H₅⁴⁺ as an irregular planar cluster: a lower bound from the local energy, built term by term

An electron moves around these fixed nuclei, with positions (x, y, z) in bohr:
  1: charge 1 at (0.4, 1, 0)
  2: charge 1 at (−1.9, 1.2, 0)
  3: charge 1 at (0.7, −1, 0)
  4: charge 1 at (2.3, 0.2, 0)
  5: charge 1 at (−1.5, −1.4, 0)
E is the ground-state energy. In atomic units, without the constant repulsion between the nuclei, H = −∇²/2 + V, where V is the sum over the nuclei of −(charge)/(distance from the nucleus). Write Δ for ∇².
A variational calculation with many Gaussians gives E ≈ −2.4171 (computed). The task is to prove a lower bound without a basis set.

Terms that are alike share a coefficient, and are written as sums:
  Σ is over all the nuclei
  Σ_A is over nucleus 1
  Σ_B is over nucleus 2
  Σ_C is over nucleus 3
  Σ_D is over nucleus 4
  Σ_F is over nucleus 5
  Σ_K is over the pair (1, 3), 2.0 apart
  Σ_L is over the pair (3, 4), 2.0 apart
  Σ_M is over the pair (1, 4), 2.1 apart
  Σ_O is over the pair (1, 2), 2.3 apart
  Σ_P is over the pair (2, 5), 2.6 apart
Inside a sum, a is the electron's distance from the first nucleus and b from the second. So |∇a| = 1 and Δa = 2/a, and c = ∇a·∇b is the cosine of the angle between the directions to the two nuclei. Also r² = x² + y² + z².

The local energy of φ = exp(−S) is
  W = Hφ/φ = V + ΔS/2 − |∇S|²/2.
For any state ψ, integration by parts gives ⟨ψ|H − W|ψ⟩ = ∫|∇ψ − ψ∇φ/φ|²/2 ≥ 0, so E ≥ inf W (Barta's inequality). Here S must be finite inside the region. It may have cusps, but no kink across a surface, which would add a delta function to W. W is concave in the coefficients of S, so optimizing them is a convex problem with one constraint for each configuration, and only a few constraints are active. Adding a multiple of f to S changes W at the rate Δf/2 − ∇S·∇f. It can raise the best bound by at most its coefficient times the sum of these rates, weighted by the active constraints' Lagrange multipliers. Limits are for ε → 0⁺. Where W diverges, the constraint is that its leading coefficient is not negative, and the rates are those of that coefficient. The rates use the printed coefficients. Multipliers and optimized values are only computed. The multipliers add up to 1, apart from those where W diverges, and negligible ones are left out. “Proved” means that W ≥ the bound was verified for all configurations by interval arithmetic on boxes, with 1/r as a coordinate far away, and with each pole bounded through its coefficient. Proved bounds are rounded down, and the gaps and their percentages come from the bounds and E as printed.

Start with S = α Σ_A(a) + β Σ_B(a) + γ Σ_C(a) + δ Σ_D(a) + η Σ_F(a), a product of orbitals on all the nuclei. W's poles at the nuclei must not be negative, so α ≥ 1, β ≥ 1, γ ≥ 1, δ ≥ 1 and η ≥ 1. But far away all the ∇a are parallel, so |∇S|² tends to at least 25, and the best bound is only −25/2. S needs each cusp only near its own nucleus.

Each new term comes from a scan of simple ones, with additive constants sized from the variational calculation. Every candidate in turn is added, with all the coefficients roughly optimized, and one is picked by how close its bound comes to the computed E, with a penalty for a long formula. The other candidates shown are sampled afterwards, favouring those that gain, but leaving out any that beat it or nearly tie. Pairs of the candidates shown are tried too, though some may be skipped. A pair is kept only if it looks clearly better than those tried that include the term picked and have no tiny coefficient. The search also tries dropping a term that it added earlier. These tries are reported only when they are adopted.

Round 1. About 400 candidates are tried for a term ζf, including these:
  f = Σ_L(ab/(0.3 + a + b)), Δf = Σ_L(2a/(b(0.3 + a + b)) + 2b/(a(0.3 + a + b)) + 2c/(0.3 + a + b) − 2a(2 + c)/(0.3 + a + b)² − 2b(2 + c)/(0.3 + a + b)² + 4ab(1 + c)/(0.3 + a + b)³).
  f = ln(Σ_A(exp(−2a)) + 0.7 Σ_B(exp(−2a)) + Σ_C(exp(−2a)) + Σ_D(exp(−2a)) + Σ_F(exp(−2a))).
  f = Σ_A(a²/(3 + a)), Δf = Σ_A(6/(3 + a) − 6a/(3 + a)² + 2a²/(3 + a)³).
  f = Σ_O(ln(5 + (a − b)²)), Δf = Σ_O(4(a − b)/(a(5 + (a − b)²)) − 4(a − b)/(b(5 + (a − b)²)) + 4(1 − c)/(5 + (a − b)²) + 8(a − b)²(c − 1)/(5 + (a − b)²)²).
  f = Σ_P(1/(a² + b²)), Δf = Σ_P(−12/(a² + b²)² + 8a²/(a² + b²)³ + 8b²/(a² + b²)³ + 16abc/(a² + b²)³).
  f = Σ_M((a − b)⁴), Δf = Σ_M(8(a − b)³/a − 8(a − b)³/b + 24(1 − c)(a − b)²).
  f = ln(Σ(exp(−a))), for which, with m for the sum, ∇m = Σ((−exp(−a))∇a), Δm = Σ((1 − 2/a) exp(−a)) and Δf = Δm/m − |∇m|²/m².
With all the coefficients optimized again:
  f | best ζ | bound
  Σ_L(ab/(0.3 + a + b)) | 2.0 | −7.34
  ln(Σ_A(exp(−2a)) + 0.7 Σ_B(exp(−2a)) + Σ_C(exp(−2a)) + Σ_D(exp(−2a)) + Σ_F(exp(−2a))) | −0.42 | −2.65
  Σ_A(a²/(3 + a)) | −2.5 | −6.57
  Σ_O(ln(5 + (a − b)²)) | −2.2 | −6.83
  Σ_P(1/(a² + b²)) | no gain (meaning under about 1% of what is left to gain)
  Σ_M((a − b)⁴) | −0.022 | −7.56
  ln(Σ(exp(−a))) | −1.3 | −2.52
Keep ln(Σ(exp(−a))), so that S = α Σ_A(a) + β Σ_B(a) + γ Σ_C(a) + δ Σ_D(a) + η Σ_F(a) + ζ ln(Σ(exp(−a))).
With ζ = −1.25, η = 0.03, δ = 0.04, γ = 0.19, β = 0.05 and α = 0.177, E ≥ −2.525 is proved, which leaves a gap of 0.11 to the computed E.
At the optimum, the active constraints are:
  (1) (0.12, −0.02, 0.73), 1.3 from nucleus 1: multiplier 0.62
  (2) (0.92, −1.47, 0), 0.52 from nucleus 3: multiplier 0.19
  (3) (0.5, 1.5, 0), 0.51 from nucleus 1: multiplier 0.19
  (4) (2.3 + ε, 0.2, 0), on nucleus 4: εW → δ − 0.774ζ − 1 (to three digits), multiplier 0.15

Round 2. About 340 candidates are tried for a term κf, including these:
  f = Σ_K(ln(a + b)), Δf = Σ_K(2/(a(a + b)) + 2/(b(a + b)) − 2(1 + c)/(a + b)²).
  f = Σ_P(1/(a² + b²)).
  f = ln(Σ_A(exp(−0.8a)) + Σ_B(exp(−0.8a)) + Σ_C(exp(−0.8a)) + 0.5 Σ_D(exp(−0.8a)) + Σ_F(exp(−0.8a))).
One more from the sample is left out, because its weighted sum of rates is unreliable.
With all the coefficients optimized again:
  f | rates at (1), (2), (3), (4) | weighted sum | best κ | bound
  Σ_K(ln(a + b)) | 0.040, −0.45, −0.41, 0 | −0.14 | −0.18 | −2.503
  Σ_P(1/(a² + b²)) | −0.00075, 0.033, 0.036, 0 | 0.013 | 0.17 | −2.520
  ln(Σ_A(exp(−0.8a)) + Σ_B(exp(−0.8a)) + Σ_C(exp(−0.8a)) + 0.5 Σ_D(exp(−0.8a)) + Σ_F(exp(−0.8a))) | 0.059, 0.065, 0.020, −0.42 | −0.010 | no gain
Keep Σ_K(ln(a + b)), so that S = α Σ_A(a) + β Σ_B(a) + γ Σ_C(a) + δ Σ_D(a) + η Σ_F(a) + ζ ln(Σ(exp(−a))) + κ Σ_K(ln(a + b)).
With κ = −0.17, ζ = −1.25, η = 0.04, δ = 0.04, γ = 0.25, β = 0.03 and α = 0.263, E ≥ −2.506 is proved, which leaves a gap of 0.089.
At the optimum, the active constraints are:
  (1) (0.43, 1.72, 0), 0.72 from nucleus 1: multiplier 0.23
  (2) (0.9, −1.7, 0), 0.73 from nucleus 3: multiplier 0.22
  (3) (0.1, 0, 0.5), 1.2 from nucleus 1: multiplier 0.21
  (4) (0.1, −0.1, 0), 1.1 from nuclei 1 and 3: multiplier 0.2
  (5) (0.5, 0, 0), 1.0 from nuclei 1 and 3: multiplier 0.1
  (6) (2.46, 0.22, 0), 0.16 from nucleus 4: multiplier 0.04

Round 3. About 330 candidates are tried for a term νf, including these:
  f = Σ_M(1/(5 + ab)), Δf = Σ_M(−2a/(b(5 + ab)²) − 2b/(a(5 + ab)²) − 2c/(5 + ab)² + 2a²/(5 + ab)³ + 2b²/(5 + ab)³ + 4abc/(5 + ab)³).
  f = Σ_K(ln(a² + b²)), Δf = Σ_K(12/(a² + b²) − 4a²/(a² + b²)² − 4b²/(a² + b²)² − 8abc/(a² + b²)²).
  f = Σ_M(1/(a² + b²)), Δf = Σ_M(−12/(a² + b²)² + 8a²/(a² + b²)³ + 8b²/(a² + b²)³ + 16abc/(a² + b²)³).
  f = Σ_K((a − b)²/(a + b)²), Δf = Σ_K(4(a − b)/(a(a + b)²) − 4(a − b)/(b(a + b)²) + 4(1 − c)/(a + b)² − 4(a − b)²/(a(a + b)³) − 4(a − b)²/(b(a + b)³) + 12(1 + c)(a − b)²/(a + b)⁴).
With all the coefficients optimized again:
  f | rates at (1), (2), (3), (4), (5), (6) | weighted sum | best ν | bound
  Σ_M(1/(5 + ab)) | 0.031, 0.042, −0.0050, −0.018, −0.035, −0.33 | −0.0050 | −0.58 | −2.501
  Σ_K(ln(a² + b²)) | −0.95, −0.98, 1.0, 1.9, 2.9, −1.1 | 0.40 | 0.067 | −2.481
  Σ_M(1/(a² + b²)) | 0.15, 0.080, 0.058, 0.034, −0.091, 0.24 | 0.072 | 0.042 | −2.501
  Σ_K((a − b)²/(a + b)²) | 0.26, 0.27, 0.47, 0.67, 0.97, 0.046 | 0.45 | 0.034 | −2.489
Keep Σ_K(ln(a² + b²)), so that S = α Σ_A(a) + β Σ_B(a) + γ Σ_C(a) + δ Σ_D(a) + η Σ_F(a) + ζ ln(Σ(exp(−a))) + κ Σ_K(ln(a + b)) + ν Σ_K(ln(a² + b²)).
With ν = 0.07, κ = −0.4, ζ = −1.28, η = 0.02, δ = 0.02, γ = 0.29, β = 0.024 and α = 0.296, E ≥ −2.484 is proved, which leaves a gap of 0.067.

So far, S = 0.296 Σ_A(a) + 0.024 Σ_B(a) + 0.29 Σ_C(a) + 0.02 Σ_D(a) + 0.02 Σ_F(a) − 1.28 ln(Σ(exp(−a))) − 0.4 Σ_K(ln(a + b)) + 0.07 Σ_K(ln(a² + b²))
gives E ≥ −2.484. The gap is 2.8% of the binding energy, −E.

The search went further. Those steps are left out, as each gained little or was not proved, but they did lead to a better bound. The best one proved is E ≥ −2.469, which leaves a gap of 0.052, and comes from
  S = 0.22 Σ_A(a) − 0.037 Σ_B(a) + 0.22 Σ_C(a) − 0.014 Σ_D(a) − 0.04 Σ_F(a) − 1.746 ln(Σ(exp(−a))) − 0.39 Σ_K(ln(a + b)) + 0.086 Σ_K(ln(a² + b²)) + 0.2√(5 + r²) + 0.3 ln(Σ_A(exp(−1.2a)) + Σ_B(exp(−1.2a)) + Σ_C(exp(−1.2a)) + 2 Σ_D(exp(−1.2a)) + Σ_F(exp(−1.2a))).